Replacing the long-range repulsion in a C₁₁H₁₁ radical with one hexagon by a short-range lower bound

The molecule is C₁₁H₁₁, with the SMILES [CH2]c1cccc(C=CC=C)c1. Its 11 carbons, numbered in that order, have one π orbital each, and the 11 bonds are 1–2–…–10, 2–11 and 6–11. The Hamiltonian is H = −t Σ hᵢⱼ + U Σ nᵢ↑nᵢ↓ + Σ Vᵢⱼ(nᵢ − 1)(nⱼ − 1), where hᵢⱼ = Σσ (c†ᵢσ cⱼσ + h.c.) hops along a bond. Here t = 2.4 eV and U = 11.26 eV. The geometry is idealized as flat, with bonds of 1.4 Å, regular rings, radial bonds from the rings and 120° angles in the chains; 11–6–7–8, 6–7–8–9 and 7–8–9–10 are trans. The last sum has each pair of atoms once. At r Å apart, Vᵢⱼ is Ohno's form U/√(1 + (Ur/14.4)²) rounded to 0.01 eV, which at the shortest distances gives 7.59 eV at 1.40 Å, 5.25 eV at 2.425 Å and 4.68 eV at 2.80 Å.

E₀ is the lowest energy of this finite Pariser–Parr–Pople model with 11 π electrons. How much of the repulsion can a short-range model keep, while staying below it as an operator?

Bounds are rounded outwards (lower ones down, upper ones up), and the uniform repulsion W is rounded down. Errors come from the printed numbers.

Up to one-body terms the repulsion is ½Σᵢⱼ Vᵢⱼnᵢnⱼ, with Vᵢᵢ = U. Some of its rows are:
atom 1: 11.26, 7.59, 5.25, 3.67, 3.28, 3.67, 2.87, 2.31, 1.95, 1.67, 5.25
atom 2: 7.59, 11.26, 7.59, 5.25, 4.68, 5.25, 3.67, 2.87, 2.31, 1.95, 7.59
atom 3: 5.25, 7.59, 11.26, 7.59, 5.25, 4.68, 3.28, 2.77, 2.20, 1.92, 5.25
atom 4: 3.67, 5.25, 7.59, 11.26, 7.59, 5.25, 3.67, 3.28, 2.51, 2.20, 4.68
atom 5: 3.28, 4.68, 5.25, 7.59, 11.26, 7.59, 5.25, 4.68, 3.28, 2.77, 5.25
atom 6: 3.67, 5.25, 4.68, 5.25, 7.59, 11.26, 7.59, 5.25, 3.67, 2.87, 7.59

Put xᵢ = nᵢ − 1, so that Σxᵢ = 0; all eigenvalues below are on such neutral vectors. If V − W is positive semidefinite on them, dropping ½x·(V − W)x can only lower the energy. This is Onsager's argument, and it leaves the repulsion W and a one-body potential. The simpler model's ground state, tried in the full H, also gives an upper bound. A uniform on-site W can be as large as V's least eigenvalue, 1.766 eV, whose charge pattern is (0.08, −0.41, 0.32, −0.33, 0.39, −0.51, 0.22, −0.14, 0.04, −0.02, 0.37). With W = 1.76 eV, the dropped term's mean in H's numerical ground state is spread over V's eigenvectors as follows.

eigenvalue v | ⟨x²⟩ along it | ½(v − 1.76)⟨x²⟩
1.766 | 0.8136 | 0.002
2.268 | 0.6124 | 0.156
2.717 | 0.5582 | 0.267
2.934 | 0.5560 | 0.326
3.803 | 0.5090 | 0.520
5.122 | 0.2941 | 0.494
6.202 | 0.2367 | 0.526
10.079 | 0.1746 | 0.726
11.926 | 0.1392 | 0.708
20.761 | 0.0430 | 0.409

A small semidefinite program then chooses, for each of three ranges, a W that is positive semidefinite on neutral vectors and makes that mean nearly least, and V − W ⪰ 0 is checked exactly after rounding. The longest-ranged W is not shown. The table has each entry where some W isn't 0.

atom or pair | V | W on-site | W up to one bond
1 | 11.26 | 6.03 | 5.94
2 | 11.26 | 0.39 | 4.58
3 | 11.26 | 2.78 | 4.10
4 | 11.26 | 1.45 | 4.89
5 | 11.26 | 2.36 | 4.76
6 | 11.26 | 0.03 | 3.60
7 | 11.26 | 3.32 | 4.05
8 | 11.26 | 1.86 | 2.91
9 | 11.26 | 1.62 | 4.97
10 | 11.26 | 4.77 | 6.86
11 | 11.26 | 3.64 | 3.88
1–2 | 7.59 | 0 | 2.05
2–3 | 7.59 | 0 | 1.24
2–11 | 7.59 | 0 | 1.40
3–4 | 7.59 | 0 | 1.37
4–5 | 7.59 | 0 | 1.73
5–6 | 7.59 | 0 | 1.16
6–7 | 7.59 | 0 | 1.23
6–11 | 7.59 | 0 | 0.94
7–8 | 7.59 | 0 | 0.64
8–9 | 7.59 | 0 | 0.80
9–10 | 7.59 | 0 | 2.58

Each interacting model's energy is certified by Barta's inequality in Lieb's cone of spin-reflection-positive states, in about 0.8 s. The best determinant found gives −22.015 eV, which is 1.461 eV above the last row's upper bound. Errors are measured from that bound, as shares of this correlation energy.

W | largest eigenvalue of V − W | dropped term's mean in H's state | Σ⟨nᵢ↑nᵢ↓⟩ in the simpler model | E₀ ≥ | E₀ ≤ | lower bound's error
none (Hartree) | 20.76 | 7.598 | 2.65 | −32.758 | −21.493 | 635%
uniform on-site | 19.00 | 4.134 | 2.35 | −28.360 | −22.499 | 334%
on-site | 18.20 | 3.081 | 2.19 | −27.087 | −22.786 | 247%
up to one bond | 13.58 | 1.459 | 2.10 | −25.076 | −23.304 | 110%
up to two bonds | 7.99 | 0.524 | 2.01 | −24.030 | −23.441 | 38%
all of V | 0.00 | 0.000 | 1.97 | −23.477 | −23.476 | –

Cutting V off in the fluctuations x, while keeping the one-body potential, isn't safe. Taking U alone or U and the bonds' Vᵢⱼ as W leaves least eigenvalues of −9.49 and −11.13 eV in V − W, and gives energies of about −13.415 and −29.942 eV, the first of which is above E₀.